Bottom of the lowest band, from local energies, in an orthorhombic lattice with space group Pbcn

A particle in the infinite continuum has H = −∇² + V, where

V = −8 C₁ + 5 C₂ + 8 C₃
C₁ = cos x cos y
C₂ = cos x sin y sin z
C₃ = sin 2x sin y cos z

The coordinates are the phases bᵢ·r of the cell's reciprocal basis, so ∇² = ∂x² + 1.5∂y² + 2∂z², with energies in units of ħ²b₁²/2m. Reciprocal vectors G = (h, j, l) have integer entries, and |G|² = h² + 1.5j² + 2l². Bound the least energy E₀, which is measured from V's mean.

Bounds are rounded outwards (lower ones down, upper ones up). Percentages come from the printed numbers.

Term by term V ≥ −(8×1 + 5×1 + 8×1) = −21, and subdividing the cell proves V ≥ v = −10.8. To improve on E₀ ≥ −10.8, write H = (∇ + ∇S)†·(∇ + ∇S) + ε, with S real and periodic. Here ε = V + ∇²S − |∇S|² is the local energy of exp(−S). The first term is nonnegative and annihilates exp(−S), so min ε ≤ E₀ ≤ max ε (Barta).

Build S from C₁, C₂ and C₃. Each symmetrized wave C below has −∇²C = tC, so its coefficient in ∇Cᵢ·∇Cⱼ is that in CᵢCⱼ times (tᵢ + tⱼ − t)/2.

wave | t | size at most
C₁ | 2.5 | 1
C₂ | 4.5 | 1
C₃ | 7.5 | 1
C₄ = cos 2x | 4 | 1
C₅ = cos 2y | 6 | 1
C₆ = sin 2y sin z | 8 | 1
C₇ = cos 2z | 8 | 1
C₈ = sin x sin 2y cos z | 9 | 1
C₉ = sin x sin 2z | 9 | 1
C₁₀ = cos 2x cos 2y | 10 | 1
C₁₁ = cos 2x sin 2y sin z | 12 | 1
C₁₂ = cos 2x cos 2z | 12 | 1
C₁₃ = cos 2y cos 2z | 14 | 1
C₁₄ = sin x cos 2y sin 2z | 15 | 1
C₁₅ = cos 4x | 16 | 1
C₁₆ = sin 3x sin 2y cos z | 17 | 1
C₁₇ = sin 3x sin 2z | 17 | 1
C₁₈ = cos 2x cos 2y cos 2z | 18 | 1
C₁₉ = cos 4x cos 2y | 22 | 1
C₂₀ = sin 3x cos 2y sin 2z | 23 | 1
C₂₁ = cos 4x cos 2z | 24 | 1
C₂₂ = cos 4x cos 2y cos 2z | 30 | 1

C₁² = 1/4 + (1/4) C₄ + (1/4) C₅ + (1/4) C₁₀, so |∇C₁|² = 5/8 + (1/8) C₄ − (1/8) C₅ − (5/8) C₁₀
C₁C₂ = (1/4) C₆ + (1/4) C₁₁, so ∇C₁·∇C₂ = −(1/8) C₆ − (5/8) C₁₁
C₁C₃ = (1/4) C₈ + (1/4) C₁₆, so ∇C₁·∇C₃ = (1/8) C₈ − (7/8) C₁₆
C₂² = 1/8 + (1/8) C₄ − (1/8) C₅ − (1/8) C₇ − (1/8) C₁₀ − (1/8) C₁₂ + (1/8) C₁₃ + (1/8) C₁₈, so |∇C₂|² = 9/16 + (5/16) C₄ − (3/16) C₅ − (1/16) C₇ + (1/16) C₁₀ + (3/16) C₁₂ − (5/16) C₁₃ − (9/16) C₁₈
C₂C₃ = (1/8) C₉ − (1/8) C₁₄ + (1/8) C₁₇ − (1/8) C₂₀, so ∇C₂·∇C₃ = (3/16) C₉ + (3/16) C₁₄ − (5/16) C₁₇ + (11/16) C₂₀
C₃² = 1/8 − (1/8) C₅ + (1/8) C₇ − (1/8) C₁₃ − (1/8) C₁₅ + (1/8) C₁₉ − (1/8) C₂₁ + (1/8) C₂₂, so |∇C₃|² = 15/16 − (9/16) C₅ + (7/16) C₇ − (1/16) C₁₃ + (1/16) C₁₅ − (7/16) C₁₉ + (9/16) C₂₁ − (15/16) C₂₂

For S = s₁C₁ + s₂C₂ + s₃C₃, ε has mean −0.625 s₁² − 0.5625 s₂² − 0.9375 s₃², and its terms include C₁ times −8 − 2.5 s₁, C₂ times 5 − 4.5 s₂ and C₃ times 8 − 7.5 s₃.

The coefficients −3.2, 10/9 and 16/15 would make ∇²S cancel V. Tuned for a term-by-term estimate, S = −0.17 C₁ + 0.55 C₂ + 0.71 C₃ gives
ε = −0.6608125 − 7.575 C₁ + 2.525 C₂ + 2.675 C₃ − 0.09814375 C₄ + 0.3438875 C₅ − 0.023375 C₆ − 0.2016375 C₇ + 0.030175 C₈ − 0.1464375 C₉ − 0.00084375 C₁₀ − 0.116875 C₁₁ − 0.05671875 C₁₂ + 0.1260375 C₁₃ − 0.1464375 C₁₄ − 0.03150625 C₁₅ − 0.211225 C₁₆ + 0.2440625 C₁₇ + 0.17015625 C₁₈ + 0.22054375 C₁₉ − 0.5369375 C₂₀ − 0.28355625 C₂₁ + 0.47259375 C₂₂.
The waves add up to at most 16.237 in size, so E₀ ≥ −16.90, which is no better than v.

Tuned for the true minimum, S = −1.1 C₁ + 0.59 C₂ + 0.63 C₃ gives
ε = −1.32415 − 5.25 C₁ + 2.345 C₂ + 3.275 C₃ − 0.26003125 C₄ + 0.439775 C₅ − 0.16225 C₆ − 0.1518875 C₇ + 0.17325 C₈ − 0.1393875 C₉ + 0.73449375 C₁₀ − 0.81125 C₁₁ − 0.06526875 C₁₂ + 0.1335875 C₁₃ − 0.1393875 C₁₄ − 0.02480625 C₁₅ − 1.21275 C₁₆ + 0.2323125 C₁₇ + 0.19580625 C₁₈ + 0.17364375 C₁₉ − 0.5110875 C₂₀ − 0.22325625 C₂₁ + 0.37209375 C₂₂.
At (0, 0, π/2), ε ≈ −5.77, and subdivision proves −6.05 ≤ ε ≤ 5.8 everywhere.

Since min ε is concave in S, it can be maximized numerically, and then proved by subdivision. The listed waves join S in order of their terms' sizes in the last ε above. The shortfall is measured from the upper end of −4.733 ≤ E₀ ≤ −4.732, which Ritz's method and a Schur complement give in 481 fully symmetric functions (the ground state is positive, so it has that symmetry).

waves in S | rounded coefficients of C₁, C₂, C₃ | E₀ ≥ | relative shortfall | time
C₁, C₂ and C₃ | −1.0, 0.60, 0.63 | −6.04 | 28% | 0.3 s
+ C₁₁, C₁₆ | −1.0, 0.55, 0.58 | −5.94 | 26% | 0.8 s
+ C₅, C₁₀, C₂₀ | −1.5, 0.56, 0.66 | −5.68 | 20% | 2.1 s
+ C₄, C₁₇, C₁₈, C₂₁, C₂₂ | −1.6, 0.70, 0.78 | −5.27 | 11% | 0.6 s
+ C₆, C₇, C₈, C₉, C₁₂, C₁₃, C₁₄, C₁₅, C₁₉ | −1.6, 0.75, 0.76 | −5.03 | 6.3% | 0.8 s
+ 22 more from the previous row's ε | −1.8, 0.82, 0.83 | −4.87 | 2.9% | 1.8 s

Add one wave to C₁, C₂ and C₃ and optimize again, for six of the 19 others. C₅ with a rounded coefficient of 0.050 gives E₀ ≥ −5.86 (removing 14% of the shortfall), C₁₀ with 0.051 gives −5.76 (21%), C₁₁ with 0.053 gives −5.97 (5.4%), C₁₆ with 0.035 gives −5.95 (6.9%) and C₂₂ with 0.020 gives −5.84 (15%). C₂₀ removes little or nothing.

Second-order perturbation theory gives −8²×(1/4)/2.5 − 5²×(1/8)/4.5 − 8²×(1/8)/7.5 ≈ −8.161, which is provably too low, by about 72% of |E₀|.